Lehmann's bounds on three ¹Σ⁺ levels of Li₂He₂⁸⁺ (line with spacings R, 2R and R, R = 1 bohr)

Two electrons move in the continuum around fixed nuclei: Li(1), Li(2), He(1) and He(2) lie on a line in that order, with spacings R, 2R and R, where R = 1. In atomic units Ĥ = h₁ + h₂ + 1/r₁₂, with h = −∇²/2 − 3/r_Li(1) − 3/r_Li(2) − 2/r_He(1) − 2/r_He(2). Energies omit the nuclear repulsion, 4/1 + 9/1 + 6/2 + 2·6/3 + 6/4 = 21.5. The point group is C∞v, of whose rotations about the z axis only multiples of 45° are used to sort the states. In the sector ¹Σ⁺ (totally symmetric), the levels are E₀ ≤ E₁ ≤ …, with each multiplet counted once. Enclose the lowest few together.

Energy bounds are rounded outwards (lower ones and ρ down, upper ones up), and certified gaps are rounded up. Heights above E₀ and their percentages come from the printed bounds.

The states of h below −2.73 are counted by the eigenvalues above 1 of its Birman–Schwinger kernel. Expanding that in 1540 Sturmians, with a bound on the rest, shows that eigenvalue number 19 is at most 0.983, so there are only 18: 8×σ + 4×π + δ. Gaussian orbitals |i⟩ approximate those, and 3×σ + π more allow for correlation. Bounds on their residuals prove h ≥ Σ eᵢ|i⟩⟨i| − 2.73(1 − P), where P projects on all 23. These are the main ones used below, with their radius about the centre of charge, their mean inverse distance from each kind of centre (which shows where they sit) and their e:

orbital | √⟨r²⟩ | ⟨1/r_Li(1)⟩ | ⟨1/r_Li(2)⟩ | ⟨1/r_He(1)⟩ | ⟨1/r_He(2)⟩ | e
1σ | 1.25 | 1.81 | 2.35 | 0.43 | 0.30 | −9.634
2σ | 1.49 | 2.36 | 1.86 | 0.42 | 0.29 | −7.745
3σ | 1.72 | 0.33 | 0.48 | 1.97 | 1.36 | −6.606
4σ | 1.86 | 0.40 | 0.64 | 1.02 | 1.42 | −5.005
5σ | 1.9 | 0.59 | 0.82 | 0.82 | 0.68 | −4.168

Without repulsion a configuration has its bare energy, the sum of its e. A state with an electron outside P is only known to lie above −9.634 − 2.73 = −12.364, a ceiling on every bound from these orbitals. Bazley's projection restores part of the repulsion: by Cauchy–Schwarz, 1/r₁₂ is at least the operator that is (Q r₁₂ Q)⁻¹ on a set Q of configurations and 0 elsewhere, so that replacement lowers every level.

Alone in Q, a configuration is lifted by 1/⟨r₁₂⟩, which is less than its true ⟨1/r₁₂⟩, while the others stay at their bare energies. The lowest few are:

sector | configuration | bare | ⟨r₁₂⟩ | bare + 1/⟨r₁₂⟩ | ⟨1/r₁₂⟩
¹Σ⁺ | (1σ)² | −9.634 − 9.634 = −19.268 | 0.8245 | −18.06 | 1.62
¹Σ⁺ | 1σ 2σ | −9.634 − 7.745 = −17.379 | 0.7090 | −15.97 | 1.94
¹Σ⁺ | 1σ 3σ | −9.634 − 6.606 = −16.240 | 2.701 | −15.87 | 0.412
¹Σ⁺ | (2σ)² | −7.745 − 7.745 = −15.490 | 0.9990 | −14.49 | 1.49
¹Σ⁺ | 1σ 4σ | −9.634 − 5.005 = −14.639 | 2.569 | −14.25 | 0.541
¹Σ⁺ | 2σ 3σ | −7.745 − 6.606 = −14.351 | 2.864 | −14.00 | 0.404
¹Σ⁺ | 1σ 5σ | −9.634 − 4.168 = −13.802 | 2.021 | −13.31 | 0.729

That projection supplies a ρ ≤ Eₙ. Take the lowest n Ritz functions ψ of K correlated Gaussians, with upper bounds λ and residuals r = (Ĥ − λ)ψ. If their matrix of (Ĥ − x)(Ĥ − ρ) has k negative eigenvalues, then at least k levels lie between x and ρ, so Eₙ₋ₖ > x. That is Lehmann's bound. Even with half its kinetic energy, h is certified to stay above −17. So with T the electrons' kinetic energy and any s > 0, Ĥ + c ≥ (T + s)/2 for c = 34 + s/2. Dividing the product by Ĥ + c gives a weighted bound, in which (ρ + c)μ takes the place of ‖r‖² when x is near λ, for a certified μ ≥ 2⟨r|(T + s)⁻¹|r⟩. For comparison, "one by one" estimates the gap from applying that to single functions from the top down, each taking as its ρ the better of the result for the level above and Bazley's bound on it.

¹Σ⁺ has 11·12/2 (σ⊗σ) + 5·6/2 (π⊗π) + 1·2/2 (δ⊗δ) = 82 configurations. With Q made from the lowest orbitals:

orbitals | size of Q | E₀ ≥ | E₁ ≥ | E₂ ≥ | E₃ ≥
1 | 1 | −18.056 | −17.379 | −16.240 | −15.490
2 | 3 | −17.994 | −16.240 | −15.955 | −14.639
3 | 6 | −17.993 | −15.976 | −15.830 | −14.639
4 | 10 | −17.985 | −15.975 | −15.811 | −14.377
7 | 16 | −17.953 | −15.970 | −15.810 | −14.373
11 | 31 | −17.945 | −15.942 | −15.798 | −14.341
18 | 47 | −17.937 | −15.934 | −15.788 | −14.331
20 | 66 | −17.923 | −15.913 | −15.758 | −14.309
23 | 82 | −17.885 | −15.909 | −15.748 | −14.278

Take n = 3, ρ = −14.278, s = 10 and c = 39. In brackets is each Ritz value's gap to its weighted lower bound, with both rounded outwards:

K | λ₀ | λ₁ | λ₂ | seconds
12 | −17.613 (6.041) | −15.482 (4.844) | −15.305 (3.815) | 0.2
24 | −17.726 (1.208) | −15.724 (2.577) | −15.470 (1.803) | 0.5
48 | −17.754 (0.159) | −15.830 (0.796) | −15.518 (0.526) | 1.1
96 | −17.763 (0.025) | −15.852 (0.106) | −15.531 (0.096) | 3.5
192 | −17.7647 (0.0027) | −15.854 (0.014) | −15.533 (0.011) | 13
384 | −17.76489 (0.00023) | −15.8552 (0.0013) | −15.5333 (0.0012) | 62

At K = 384, the certified gaps compare with the estimates from the matrix's diagonal alone:

level | ‖r‖²/(ρ − λ) | unweighted gap | μ(ρ + c)/(ρ − λ) | weighted gap | one by one
E₀ | 1.06/3.48689 ≈ 0.30 | 0.31 | 3.16×10⁻⁵·24.722/3.48689 ≈ 0.00022 | 0.00023 | 0.00038
E₁ | 1.05/1.5772 ≈ 0.67 | 0.67 | 7.65×10⁻⁵·24.722/1.5772 ≈ 0.0012 | 0.0013 | 0.0056
E₂ | 1.06/1.2553 ≈ 0.84 | 0.85 | 5.27×10⁻⁵·24.722/1.2553 ≈ 0.0010 | 0.0012 | 0.0010

level | leading configurations (uncertified) | best enclosure | height above E₀
E₀ | (1σ)² 97% | [−17.76512, −17.76489] | —
E₁ | 1σ 3σ 91%, 1σ 2σ 8% | [−15.8565, −15.8552] | [1.90839, 1.90992] (±0.040%)
E₂ | 1σ 2σ 87%, 1σ 3σ 8% | [−15.5345, −15.5333] | [2.23039, 2.23182] (±0.032%)